Jaynes–Cummings–Hubbard model on the body-centred cubic lattice at filling 1

Each site of the infinite body-centred cubic lattice holds any number of photons a, and one two-level atom with lowering operator σ, so that n = a†a + σ†σ counts excitations. A site has 8 neighbours.
H = −Σ_⟨ij⟩ K_ij + Σ u_i, with K_ij = a_i†a_j + h.c. and u = −10σ†σ − 20(a†σ + σ†a).
Bound e, the lowest energy per site at mean density ⟨n⟩ = 1.

Bounds and percentage ranges are rounded outwards (lower ends down, upper ends up), and the tail's coefficients down. Gaps and other percentages come from the printed numbers.

Anderson's bound writes H as a sum of overlapping cluster Hamiltonians h, each at least its lowest level. A chemical potential handles the density: replacing u by v = u + 18n shifts e by 18. Each h conserves N = Σ n, so small N can be diagonalized (levels at or near the minimum are rounded down, to certified floors). For the tail of large N, h is bounded by a sum of one-site floors, since ±K_ij ≤ n_i + n_j, and a tangent to the lower polariton, −5 − √(25 + 400n), gives u ≥ −5041/244 − (400/61)n.
A bond has h = −K₁₂ + (1/8)(v₁ + v₂). On |σ, σ⟩, |a, σ⟩, |a, a⟩, |aσ, 0⟩, |a², 0⟩ (symmetrized) it is [2, −(5/2)√2, 0, 0, 0; −(5/2)√2, 13/4, −(5/2)√2, −1, 0; 0, −(5/2)√2, 9/2, 0, −2; 0, −1, 0, 13/4, −(5/2)√2; 0, 0, −2, −(5/2)√2, 9/2]. For N = 0…6 the lowest levels are 0, −1.378, −2.3349, −2.312, −2.061, −1.679, −1.207. For whole n the floor is (105/244)n − 2.5825 ≥ 0.42n − 2.5825 on each end, so h ≥ 0.42N − 5.165, which is at least −2.225 from N = 7 on. So e ≥ −18 + 4 × (−2.3349) ≥ −27.340.

Trial states bound e from above. The best Gutzwiller product of one-site states that was found has probabilities P(0), P(1), … ≈ 0.121, 0.765, 0.108, 0.006, <0.001, … with |⟨a⟩| = 0.58 and |⟨σ⟩| = 0.38. From its unrounded amplitudes, on-site energy −23.414 and hopping −2.683 give e ≤ −26.097. Products of clusters of 2 sites, holding 1/8 of the bonds, give −26.106. Those of 3 sites, holding 1/6 of the bonds, give −26.109.

In the table, a cluster's bonds first have equal weights within a class, each with its share of its ends. Then each u, n and bond gets its own weight. The chemical potential is optimized for every entry. Sectors up to the listed N are certified one by one, on symmetric states, which hold the lowest level by Perron–Frobenius. Gaps from the reweighted bounds to −26.109 are relative to T = 2.67, the size of the hopping energy in the cluster product.
clusters | sites | N ≤ | states in the largest sector | e ≥ (equal) | e ≥ (reweighted) | gap | seconds
bonds | 2 | 18 | 37 | −27.340 | −27.340 | 46% | 0.06
pairs of adjacent bonds | 3 | 11 | 254 | −26.986 | −26.949 | 31% | 0.4
4-rings | 4, 4 | 14 | 1033 | −26.794 | −26.794 | 26% | 1

For the 4-rings, leaving the weights of n, of u or of the bonds unoptimized gives −26.794, −26.794 or −26.794. With all weights free, also making equivalent sites agree on every P(n) up to n = 4 adds nothing visible. Thus −26.794 ≤ e ≤ −26.109, and the Gutzwiller bound is too high by 0.44% to 27% of T.

With the hopping scaled by s, using reweighted 4-rings:
s | e ≥ | Gutzwiller e ≤
1/4 | −25.676 | −25.615
1/2 | −25.868 | −25.615
3/4 | −26.228 | −25.638
5/4 | −27.574 | −26.906
3/2 | −28.535 | −27.917
2 | −30.834 | −30.302
As e is concave in s, the true hopping energy at s = 1 is at least (−30.834 + 26.109)/1 = −4.725 and at most (−26.109 + 25.676)/0.75 < −0.577.